Replacing the long-range repulsion in a 12-dot piece of the triangular lattice by a short-range lower bound

The dots, with one orbital each, lie on a triangular grid:

   1           2
 3   4   5   6   7
       8       9  10
        11  12

The 17 nearest-neighbour bonds are 3–4–5–6–7, 9–10, 11–12, 1–3, 1–4, 2–6, 2–7, 4–8, 5–8, 6–9, 7–9, 7–10, 8–11 and 9–12. The Hamiltonian is H = −t Σ hᵢⱼ + U Σ nᵢ↑nᵢ↓ + Σ Vᵢⱼnᵢnⱼ, where hᵢⱼ = Σσ (c†ᵢσ cⱼσ + h.c.) hops along a bond. Here t = 1 and U = 20, so energies are in units of t. The last sum has each pair of dots once. At r spacings apart, Vᵢⱼ is 4/r rounded to 0.01.

E₀ is the lowest energy of this finite extended Hubbard model with four electrons. How much of the repulsion can a short-range model keep, while staying below it as an operator?

Bounds are rounded outwards (lower ones down, upper ones up), and the uniform repulsion W is rounded down. Errors come from the printed numbers.

Up to one-body terms the repulsion is ½Σᵢⱼ Vᵢⱼnᵢnⱼ, with Vᵢᵢ = U. Some of its rows are:
dot 1: 20.00, 1.33, 4.00, 4.00, 2.31, 1.51, 1.11, 2.00, 1.15, 0.92, 1.33, 1.11
dot 2: 1.33, 20.00, 1.11, 1.51, 2.31, 4.00, 4.00, 1.51, 2.31, 2.00, 1.33, 1.51
dot 3: 4.00, 1.11, 20.00, 4.00, 2.00, 1.33, 1.00, 2.31, 1.11, 0.87, 1.51, 1.15
dot 4: 4.00, 1.51, 4.00, 20.00, 4.00, 2.00, 1.33, 4.00, 1.51, 1.11, 2.00, 1.51
dot 5: 2.31, 2.31, 2.00, 4.00, 20.00, 4.00, 2.00, 4.00, 2.31, 1.51, 2.31, 2.00
dot 6: 1.51, 4.00, 1.33, 2.00, 4.00, 20.00, 4.00, 2.31, 4.00, 2.31, 2.00, 2.31

Put xᵢ = nᵢ − ρᵢ, with ρ = (0.4, 0.45, 0.42, 0.24, 0.11, 0.28, 0.35, 0.31, 0.31, 0.49, 0.46, 0.18) rounded from the density of H's numerical ground state, so that Σxᵢ = 0; all eigenvalues below are on such neutral vectors. If V − W is positive semidefinite on them, dropping ½x·(V − W)x can only lower the energy. This is Onsager's argument, and it leaves the repulsion W and a one-body potential. The simpler model's ground state, tried in the full H, also gives an upper bound. A uniform on-site W can be as large as V's least eigenvalue, 14.439, whose charge pattern is (0.02, −0.18, −0.06, 0.10, −0.39, 0.54, −0.02, 0.24, −0.50, 0.19, −0.25, 0.32). With W = 14.43, the dropped term's mean in H's numerical ground state is spread over V's eigenvectors as follows.

eigenvalue v | ⟨x²⟩ along it | ½(v − 14.43)⟨x²⟩
14.439 | 0.2765 | 0.001
14.744 | 0.2924 | 0.046
15.051 | 0.3005 | 0.093
15.487 | 0.3041 | 0.161
15.714 | 0.2925 | 0.188
16.043 | 0.3830 | 0.309
17.264 | 0.2249 | 0.319
17.872 | 0.2203 | 0.379
20.003 | 0.1238 | 0.345
21.811 | 0.0872 | 0.322
26.414 | 0.0327 | 0.196

A small semidefinite program then chooses, for each of three ranges, a W that is positive semidefinite on neutral vectors and makes that mean nearly least, and V − W ⪰ 0 is checked exactly after rounding. The longest-ranged W is not shown. The table has each entry where some W isn't 0.

dot or pair | V | W on-site | W up to one bond
1 | 20.00 | 15.69 | 18.28
2 | 20.00 | 16.17 | 17.95
3 | 20.00 | 16.00 | 18.20
4 | 20.00 | 14.65 | 17.35
5 | 20.00 | 13.99 | 16.11
6 | 20.00 | 13.89 | 17.12
7 | 20.00 | 14.34 | 17.75
8 | 20.00 | 14.08 | 16.38
9 | 20.00 | 13.87 | 16.13
10 | 20.00 | 16.25 | 17.12
11 | 20.00 | 15.38 | 17.76
12 | 20.00 | 13.99 | 16.93
1–3 | 4.00 | 0 | 2.41
1–4 | 4.00 | 0 | 2.11
2–6 | 4.00 | 0 | 1.78
2–7 | 4.00 | 0 | 1.98
3–4 | 4.00 | 0 | 1.95
4–5 | 4.00 | 0 | 1.34
4–8 | 4.00 | 0 | 1.06
5–6 | 4.00 | 0 | 1.23
5–8 | 4.00 | 0 | 1.11
6–7 | 4.00 | 0 | 1.69
6–9 | 4.00 | 0 | 1.14
7–9 | 4.00 | 0 | 1.22
7–10 | 4.00 | 0 | 1.58
8–11 | 4.00 | 0 | 1.36
9–10 | 4.00 | 0 | 0.90
9–12 | 4.00 | 0 | 0.93
11–12 | 4.00 | 0 | 1.73

Each interacting model's energy is certified by Cholesky factorization in every spin sector, in about 1.9 s. The best determinant found, with Sᶻ = 1, gives 3.059, which is 0.633 above the last row's upper bound. Errors are measured from that bound, as shares of this correlation energy.

W | largest eigenvalue of V − W | dropped term's mean in H's state | Σ⟨nᵢ↑nᵢ↓⟩ in the simpler model | E₀ ≥ | E₀ ≤ | lower bound's error
none (Hartree) | 26.41 | 20.669 | 1.12 | −26.176 | 26.693 | 4518%
uniform on-site | 11.98 | 2.359 | 0.03 | −0.451 | 3.199 | 455%
on-site | 11.46 | 1.647 | 0.03 | 0.241 | 3.139 | 345%
up to one bond | 5.22 | 0.429 | 0.02 | 1.957 | 2.476 | 74%
up to two bonds | 1.71 | 0.165 | 0.02 | 2.253 | 2.432 | 27%
all of V | 0.00 | 0.000 | 0.01 | 2.425 | 2.426 | –

A lower bound loses the dropped mean plus whatever the simpler model gains by relaxing: in the row “on-site”, 1.647 + 0.538 = 2.185. Cutting V off in the fluctuations x, while keeping the one-body potential, isn't safe. Taking U alone or U and the bonds' Vᵢⱼ as W leaves least eigenvalues of −5.56 and −5.65 in V − W, and gives energies of about 6.839 and 2.587, both above E₀.